Frustrated O(6) quantum rotors on the face-centred cubic lattice

Each site of the infinite face-centred cubic lattice has a unit vector n with 6 components, whose squared angular momentum L² has levels l(l + 4). A site has 12 neighbours.
H = ½ Σ L_i² + Σ_⟨ij⟩ n_i·n_j.
Bound the ground-state energy per site, e.

Bounds are rounded outwards (lower ones down, upper ones up). Gaps come from the printed bounds.

Write the coupling as −6n·γn, where the matrix γ has −1/12 on bonds. Since (Σ n)² ≥ 0 on each tetrahedron, −1 ≤ γ ≤ 1/3, and dropping L² gives e ≥ −2. Next give each bond the share |γ_ij| of its ends' kinetic energy. Its ground state is rotation invariant, and there it is |γ_ij| times the pendulum L² − 12 cos θ, with cos θ = −n_i·n_j, which is tridiagonal on the zonal harmonics C_l, since cos θ C_l = ((l + 4)C_(l+1) + l C_(l−1))/(2l + 4). Its off-diagonal entries are negative, so putting any positive numbers in place of the C_l bounds it by the least ratio of a row's value to its C_l. Successive ratios C_l/C_(l−1) = 0.305, 0.21, 0.152, 0.115, 0.105, 1, 1, … give at least −3.66. The shares add up to ½ per site, so e ≥ −1.830.

Completing a square gives L_i² ≥ div F_i − F_i² for any tangent field F_i. For a matrix B = b(γ), let F_i be the part of (Bn)_i tangent to the sphere, and s = n_i·(Bn)_i. Then L_i² ≥ 5(B_ii − s) + s² − (Bn)_i², and s² − 5s ≥ −25/4. What is left of H is a quadratic form in unit vectors, which its extreme eigenvalue bounds, so
e ≥ (5/2) tr b − 25/8 − ½ max(b² + 12γ),
with the trace taken per site and the maximum over −1 ≤ γ ≤ 1/3. Closed walks give tr γ² = 12/12² = 1/12, tr γ³ = −48/12³ = −1/36, tr γ⁴ = 540/12⁴, tr γ⁵ = −4320/12⁵ and tr γ⁶ = 42240/12⁶, while tr γ = 0.
b = 2.77 − 1.78γ has tr b = 2.77 and b² + 12γ = 7.6729 + 2.1388γ + 3.1684γ² ≤ 8.738, so e ≥ −0.569.
b = 2.74 − 2.26γ − 0.84γ² has tr b = 2.67 and b² + 12γ = 7.5076 − 0.3848γ + 0.5044γ² + 3.7968γ³ + 0.7056γ⁴ ≤ 7.585, so e ≥ −0.243.
b = 2.73 − 2.23γ − 0.99γ² − 0.44γ³ has tr b ≈ 2.65972 and b² + 12γ = 7.4529 − 0.1758γ − 0.4325γ² + 2.013γ³ + 2.9425γ⁴ + 0.8712γ⁵ + 0.1936γ⁶ ≤ 7.465, so e ≥ −0.209.
The spherical model's b = √(7.24 − 12γ) has tr b ≥ 2.6220 by Gauss quadrature, so e ≥ −0.190.

From above, independent rotors with |ψ|² = exp(κ cos θ), about axes that sum to zero on each tetrahedron, have ⟨cos θ⟩ = m(κ) = I₃(κ)/I₂(κ) and energy (5/8)κm − 2m². No κ that was tried goes below 0. Let |ψ|² be the distribution of the directions of Gaussian vectors, each component with covariance R = (4 + 5 − 12γ)^(−1/2). Their correlation ρ ≤ −0.046689 across bonds gives ⟨n_i·n_j⟩ = (75π/256)ρ ₂F₁(½, ½; 4; ρ²) ≤ −0.042977. The kinetic energy is ⅛ of the Fisher information under rotations, which forgetting the lengths can't raise. So it is at most (15/4)(R_ii (R⁻¹)_ii − 1) ≤ 0.11784, and e ≤ 0.11784 − 6 × 0.042977 ≤ −0.140.

The table collects the lower bounds, by the degree of b. Gaps to −0.140 are relative to the best trial state's |e|, 0.140.
method | e ≥ | gap | seconds
single bonds | −1.830 | 1207% | –
degree 1 | −0.569 | 306% | 0.005
degree 2 | −0.243 | 74% | 0.01
degree 3 | −0.209 | 49% | 0.02
degree 5 | −0.192 | 37% | 0.02
degree 8 | −0.190 | 36% | 0.06
square root | −0.190 | 36% | 0.1
So −0.190 ≤ e ≤ −0.140. Second-order perturbation theory gives −(6 × 1)/30 ≈ −0.200, below the proved floor.

With N components, the coupling scaled as N(N − 1), and the better lower bound's gap relative to the size of the upper bound:
N | factor | e ≥ (bonds) | e ≥ (square root) | e ≤ | state | gap
2 | 1/15 | −0.1309 | −0.0190 | −0.0069 | Gaussian | 175%
3 | 0.2 | −0.3805 | −0.0455 | −0.0241 | Gaussian | 89%
5 | 2/3 | −1.233 | −0.131 | −0.090 | Gaussian | 46%
9 | 2.4 | −4.338 | −0.432 | −0.353 | Gaussian | 22%
16 | 8 | −14.310 | −1.378 | −1.232 | Gaussian | 12%
32 | 496/15 | −58.680 | −5.541 | −5.241 | Gaussian | 5.7%